Consistent marginals for the interacting cluster chain

Each site n ∈ ℤ has a spin ½, with Pauli matrices Xₙ, Yₙ, Zₙ, and

H = Σₙ [−XₙZₙ₊₁Xₙ₊₂ − 0.5 Zₙ − ZₙZₙ₊₁].

Bound the ground-state energy per site, e, by requiring a cluster's density matrix to look translation invariant.

Gaps and percentages come from the printed, rounded numbers, unless stated otherwise.

On sites 1…5, sharing each term equally among its copies gives

K = −(1/3) (X₁Z₂X₃ + X₂Z₃X₄ + X₃Z₄X₅) − (1/10) (Z₁ + Z₂ + Z₃ + Z₄ + Z₅) − (1/4) (Z₁Z₂ + Z₂Z₃ + Z₃Z₄ + Z₄Z₅),

whose translates add up to H. The sectors of K begin at −1.6765 for even parity of the number of steps down from all spins up and −1.281 for odd. So e ≥ −1.6765 (bounds are verified and rounded outwards). Averaged over translations, the true state has the same reduced density matrix (marginal) on sites 1…4 and on 2…5, and minimizing ⟨K⟩ under that condition raises the bound to −1.6291. To see what matters, each row below requires one more operator to have the same mean on all its copies in the cluster. Each was picked for its gain and simplicity, from up to 13 tried at that step.

operator | copies' means in the previous optimal density matrix | e ≥ | part of the full gain so far | lost if only this row is dropped (from unrounded values)
ZₙZₙ₊₂ | 0.91, 1.00, 0.91 | −1.6507 | 54% | 59%
ZₙZₙ₊₁ | 0.882, 0.845, 0.845, 0.882 | −1.6374 | 82% | 22%
Zₙ | 0.931, 0.895, 0.898, 0.895, 0.931 | −1.6298 | 99% | 16%

The multipliers of these conditions add terms that cancel between translates. Rounded, they give the certificate

K′ = −0.35 X₁Z₂X₃ − 0.3 X₂Z₃X₄ − 0.35 X₃Z₄X₅ + 0.1 Z₁ − 0.15 Z₂ − 0.4 Z₃ − 0.15 Z₄ + 0.1 Z₅ − 0.05 Z₁Z₂ − 0.45 Z₂Z₃ − 0.45 Z₃Z₄ − 0.05 Z₄Z₅ − 0.2 Z₁Z₃ + 0.4 Z₂Z₄ − 0.2 Z₃Z₅.

The sectors of K′ begin at −1.63261 for even parity and −1.572 for odd. So e ≥ −1.6327. The last row's −1.6298 uses the multipliers before rounding, and the full −1.6291 uses all the conditions, in separate certificates.

On sites 1…7, equal shares give −1.6463, and equal marginals on 1…6 and on 2…7 give −1.6117.

operator | copies' means in the previous optimal density matrix | e ≥ | part of the full gain so far | lost if only this row is dropped (from unrounded values)
ZₙZₙ₊₁ | 0.902, 0.871, 0.839, 0.839, 0.871, 0.902 | −1.6297 | 48% | 33%
XₙXₙ₊₂ | 0.32, 0.19, 0.19, 0.19, 0.32 | −1.6206 | 74% | 14%
ZₙZₙ₊₄ | 0.871, 0.922, 0.871 | −1.6156 | 89% | 11%
Zₙ | 0.939, 0.929, 0.923, 0.921, 0.923, 0.929, 0.939 | −1.6137 | 94% | 5%

Rounded, the multipliers of these conditions give

K″ = −0.2 X₁Z₂X₃ − 0.2 X₂Z₃X₄ − 0.2 X₃Z₄X₅ − 0.2 X₄Z₅X₆ − 0.2 X₅Z₆X₇ + 0.04 Z₁ − 0.02 Z₂ − 0.24 Z₃ − 0.06 Z₄ − 0.24 Z₅ − 0.02 Z₆ + 0.04 Z₇ − 0.02 Z₁Z₂ − 0.14 Z₂Z₃ − 0.34 Z₃Z₄ − 0.34 Z₄Z₅ − 0.14 Z₅Z₆ − 0.02 Z₆Z₇ + 0.04 X₁X₃ + 0.02 X₂X₄ − 0.12 X₃X₅ + 0.02 X₄X₆ + 0.04 X₅X₇ − 0.06 Z₁Z₅ + 0.12 Z₂Z₆ − 0.06 Z₃Z₇.

The sectors of K″ begin at −1.61442 for even parity and −1.596 for odd. So e ≥ −1.6145. The last row's −1.6137 uses the multipliers before rounding, and the full −1.6117 uses all the conditions, in separate certificates.

Matrix-product states of bond dimension χ give e ≤ −1.550 (χ = 2), −1.6049 (χ = 4) and −1.6051 (χ = 8 to 32). The best product state found has −1.5000, so the correlation energy is about 0.1051. The table's three lower bounds impose no condition, equal means for the terms of H, and equal marginals. The gap from the third to −1.6051 is given relative to the correlation energy.

cluster | states | no condition | terms of H | marginals | gap | time
1, 2, 3 | 8 | −11/6 | −1.717 | −1.717 | 106% | 0.3 s
1…4 | 16 | −1.717 | −1.717 | −1.717 | 106% | 0.02 s
1…5 | 32 | −1.6765 | −1.644 | −1.6291 | 23% | 0.04 s
1…6 | 64 | −1.658 | −1.6294 | −1.6291 | 23% | 0.07 s
1…7 | 128 | −1.6463 | −1.6148 | −1.6117 | 6.3% | 0.5 s

Hence −1.6117 ≤ e ≤ −1.6051. The lower bound comes from the marginals on sites 1…7, by a separate certificate that is not printed. On sites 1…7, operators outside H close 32% of the gap left at −1.6148.

uncertified mean | optimum on 5 spins | on 7 | trial state
XₙZₙ₊₁Xₙ₊₂ | 0.302 | 0.252 | 0.222
Zₙ | 0.919 | 0.937 | 0.949
ZₙZₙ₊₁ | 0.868 | 0.891 | 0.908
ZₙZₙ₊₂ | 0.919 | 0.933 | 0.947

The optimum has entropy 0.24 bits on sites 1…5 but 0.48 on 1…4, a drop that no translation-invariant state can have. On 1…7 the drop is 0.20 bits.

With coefficient g on O = ZₙZₙ₊₁, equal marginals within sites 1…6 and freshly optimized trial states with χ ≤ 16 give:

g | e ≥ | e ≤ | product state | gap | ⟨O⟩ at the optimum | in the trial state
−0.25 | −1.132 | −1.094 | −0.875 | 17% | 0.336 | 0.192
−0.5 | −1.249 | −1.189 | −1.031 | 38% | 0.596 | 0.677
−1 | −1.6291 | −1.6051 | −1.5000 | 23% | 0.868 | 0.908
−1.5 | −2.086 | −2.073 | −2.000 | 18% | 0.942 | 0.956
−2 | −2.5633 | −2.5565 | −2.5000 | 12% | 0.968 | 0.974